One proton and two neutrons in the 0f7/2 shell with a Gaussian force: bounds on the lowest I = 5/2, T = 1/2 level

One proton and two neutrons occupy one j = 7/2 orbit, a finite basis of 16 states, as in the simplest model of ⁴³Sc on a ⁴⁰Ca core. In MeV,
H = −2 n₀ − 1.64 n₁ − 1.22 n₂ − 0.93 n₃ − 0.75 n₄ − 0.72 n₅ − 0.65 n₆ − 1.33 n₇,
where n_J counts the pairs of angular momentum J = 0, …, 7 (isospin 1 for even J, 0 for odd). The pair energies come, scaled and rounded, from an attraction ∝ exp(−r²/μ²) that is the same in all partial waves, with μ = 1 in units of the oscillator length. Bound E, the lowest of the two levels with total spin I = 5/2 and isospin T = 1/2.

After allowing for any numerical error, bounds are rounded outwards (lower ones down, upper ones up), and the certificate's collected terms down. Gaps and percentages come from the printed numbers.

⟨H⟩ depends only on the mean n_J ≥ 0, so minimizing it under any conditions that every state obeys bounds E from below. There are 3·2/2 = 3 pairs, so E ≥ 3·(−2) = −6. Written as a sum over pairs, T² fixes Y = n₀ + n₂ + n₄ + n₆ at T(T + 1)/2 + 3·3·1/8 = 3/2. Likewise I² fixes X = 2 n₁ + 6 n₂ + 12 n₃ + 20 n₄ + 30 n₅ + 42 n₆ + 56 n₇ at I(I + 1) + 3·1·j(j + 1) = 35/4 + 189/4 = 56. These sum rules give −5.16, at n₀ = 3/2, n₁ = 14/27 and n₇ = 53/54.

The square of the rank-k multipole operator (k = 2, …, 7) can't be negative. Recoupled into pairs, it is G_k = 3 + 2 Σ R_k(J) n_J ≥ 0, with R_k(J) = −8(−1)^J{7/2 7/2 J; 7/2 7/2 k} (a 6j symbol). The isovector one (k ≥ 1) is G′_k = 9 + 2 (Σ_(J even) − 3 Σ_(J odd)) R_k(J) n_J ≥ 0. The SO(5) quasi-spin Casimir gives n₀ = [(3 − v)(19 − v)/4 + t(t + 1) − 3/4]/8 at seniority v and reduced isospin t. State counting allows (v, t) = (3, 1/2), so n₀ = 0.

Of these 14 inequalities the minimum violates three. Each step imposes the violated one that raises the bound most.
1. Imposing n₀ ≤ 0 gives E ≥ −4.04, at n₁ = 37/54, n₂ = 3/2 and n₇ = 22/27. In its place, G₃ (which was −0.23) would give −5.08 and G₅ (which was −0.017) would give −5.16.
Now all 14 hold. For a certificate, subtract the conditions with rounded multipliers, collect terms, and give all 3 pairs the lowest coefficient:
H ≥ H − 0.746 (−n₀) − 0.397 (Y − 3/2) − 0.00574 (X − 56)
≥ 0.916 − 1.651 n₀ − 1.652 n₁ − 1.652 n₂ − 0.999 n₃ − 1.262 n₄ − 0.893 n₅ − 1.289 n₆ − 1.652 n₇
≥ 0.916 − 3·1.652 ≥ −4.04.
Leaving out one group at a time, the linear program falls to −5.08 without seniority, and can spare the G′_k, the even-rank G_k or the odd-rank G_k.

Trial states in this sector bound E from above. One of greatest G₂, with n_J ≈ 0, 0.92, 0.38, 0.54, 0.12, 0.04, 0.99, 0, gives E ≤ −3.24. The best I = 5/2, T = 1/2 vector in 19 determinants (20 ms), with n_J ≈ 0, 1.06, 0.26, 0.31, 0.34, 0.14, 0.90, 0, gives E ≤ −3.27. The best vector's excess of 0.77 MeV over −4.04 comes from the certificate's terms (multiplier times value in the unrounded state), led by 0.363·0.901 for n₆ (42%), 0.653·0.309 for n₃ (26%), 0.39·0.336 for n₄ (17%) and 0.759·0.135 for n₅ (13%). The other 2% is rounding.

For O of the form a†a†a† (T1) or a†a†a (T2), the three-body terms of O†O + OO† ≥ 0 cancel, which leaves 37 matrix conditions on the n_J, of size ≤ 8. Step 1 satisfies them all, so they gain nothing.
conditions | E ≥ | gap | time
sum rules | −5.16 | 140% | <1 ms
linear program | −4.04 | 57% | 2 ms
+ T1 | −4.04 | 57% | 30 ms
+ T2 | −4.04 | 57% | 60 ms
Gaps to the upper bound are shares of the 1.35 MeV spread of the pair energies. So −4.04 ≤ E ≤ −3.27 MeV.

Nearby spins have these numbers of levels, two lower bounds and upper bound.
I | levels | linear program | + T1, T2 | E ≤
1/2 | 1 | −4.09 | −4.09 | −2.51
3/2 | 1 | −4.07 | −4.07 | −2.84
5/2 | 2 | −4.04 | −4.04 | −3.27
7/2 | 3 | −4.84 | −4.84 | −4.51
9/2 | 2 | −3.95 | −3.95 | −3.70
11/2 | 2 | −3.89 | −3.89 | −3.29
13/2 | 2 | −3.77 | −3.72 | −2.85
15/2 | 1 | −3.54 | −3.52 | −2.83
The lowest T = 1/2 level lies at or below −4.51. Run on all 10 possible spins, listed or not, the linear program proves that it has I = 7/2, the least bound among the rest being −4.09 at I = 1/2.